An electron in a layer with a magnetic field and a Neumann wall: local-energy bounds

In effective atomic units, H = −½ d²/dz² + 0.03125(z − 1)² acts in the 1D continuum region 0 < z < 4, with ψ = 0 at z = 0 and ∂ψ/∂z = 0 at z = 4. A magnetic field B = 0.25 lies in the plane of the walls, and the momentum along them centres its parabola at z = 1. Bound E, the second level, from both sides.

Bounds, including intermediate ones, are rounded outwards (lower ones down, upper ones up). Gaps and shortfalls come from the printed numbers.

Since 0.03125 − 0.0625z + 0.03125z² ≥ 0, and the second level without it is at least 0.6939, E ≥ 0.6939.

Put z = 4x and write ψ = f(x). On 0 < x < 1,
  Hf = [−f″ + (1 − 8x + 16x²)f]/32.
The boundary conditions are f(0) = 0 and f′(1) = 0. Any such f with one simple node and a bounded local energy e = Hf/f is the second eigenfunction of H − e, with eigenvalue 0, so E lies between the extremes of e. The node is put at x = 5/8. For e to stay finite, f needs f″(0) = 0 and f″(5/8) = 0.

The simplest choice is f = 4375x − 28725x³ + 35630x⁴ − 12144x⁵ = x(5 − 8x)(875 + 1400x − 3505x² + 1518x³). Then e = (35345 − 35960x − 705x² + 51958x³ − 68224x⁴ + 24288x⁵)/(28000 + 44800x − 112160x² + 48576x³), which is least near x = 0.54 and greatest at x = 0, so 0.708 ≤ E ≤ 1.263.

Degree 7 allows:
  f = x(5 − 8x)(25 + 40x − 49x² − 93x³ + 126x⁴ − 40x⁵) = 125x − 565x³ − 73x⁴ + 1374x⁵ − 1208x⁶ + 320x⁷,
  f′ = 125 − 1695x² − 292x³ + 6870x⁴ − 7248x⁵ + 2240x⁶,
  f″ = −3390x − 876x² + 27480x³ − 36240x⁴ + 13440x⁵,
  32·Hf = 3515x − 124x² − 26045x³ + 40687x⁴ − 20522x⁵ − 13368x⁶ + 31968x⁷ − 21888x⁸ + 5120x⁹,
  e = (703 + 1100x − 3449x² + 2619x³ + 86x⁴ − 2536x⁵ + 2336x⁶ − 640x⁷)/(800 + 1280x − 1568x² − 2976x³ + 4032x⁴ − 1280x⁵).
Expand both polynomials in x^j(1 − x)^(7 − j):
j | numerator | denominator | ratio
0 | 703 | 800 | 0.879
1 | 6021 | 6880 | 0.875
2 | 17914 | 22912 | 0.782
3 | 26479 | 36384 | 0.728
4 | 22677 | 30048 | 0.755
5 | 10209 | 13280 | 0.769
6 | 2274 | 3072 | 0.740
7 | 219 | 288 | 0.760
The denominators are positive, so f has no other zero and e is a weighted mean of the ratios. Rows 3 and 0, rounded outwards, prove 0.727 ≤ E ≤ 0.879.

The next level is Δ ≈ 1.22 higher. Polynomials that share a numerical solution's node, near x = 0.6327, are fitted to flatten e about its energy. Checked exactly, they give:
degree | lower | upper | gap/Δ | seconds
7 | 0.762 | 0.797 | 0.029 | 0.01
9 | 0.7785 | 0.7799 | 0.0011 | 0.02
11 | 0.779178 | 0.779216 | 3.1e-5 | 0.03
13 | 0.77919678 | 0.77919738 | 4.9e-7 | 0.05

At E ≈ 0.7792 the eigenfunction's series begins x − 3.99x³ − 0.667x⁴ + 5.57x⁵, and f/125 begins x − 4.52x³ − 0.584x⁴ + 11.0x⁵. The printed f of degree 7 has ⟨z⟩ ≈ 2.239, against 2.226 for the eigenfunction (both uncertified). Its bounds are 0.12 Δ apart, while its mean energy is only 8.6e-5 Δ above E (from unrounded values). With the node held at 5/8, the fit of degree 13 gives only 0.746 ≤ E ≤ 0.805, a gap of 0.048 Δ. The comparison bound falls short of the best upper bound by 0.070 Δ (potential's minimum).

Local-energy bounds on the same level with ∂ψ/∂z = −σψ at z = 4:
σ | lower | upper
0 | 0.7791 | 0.7792
0.2 | 0.8324 | 0.8325
2 | 1.0897 | 1.0898
∞ (ψ = 0) | 1.3007 | 1.3008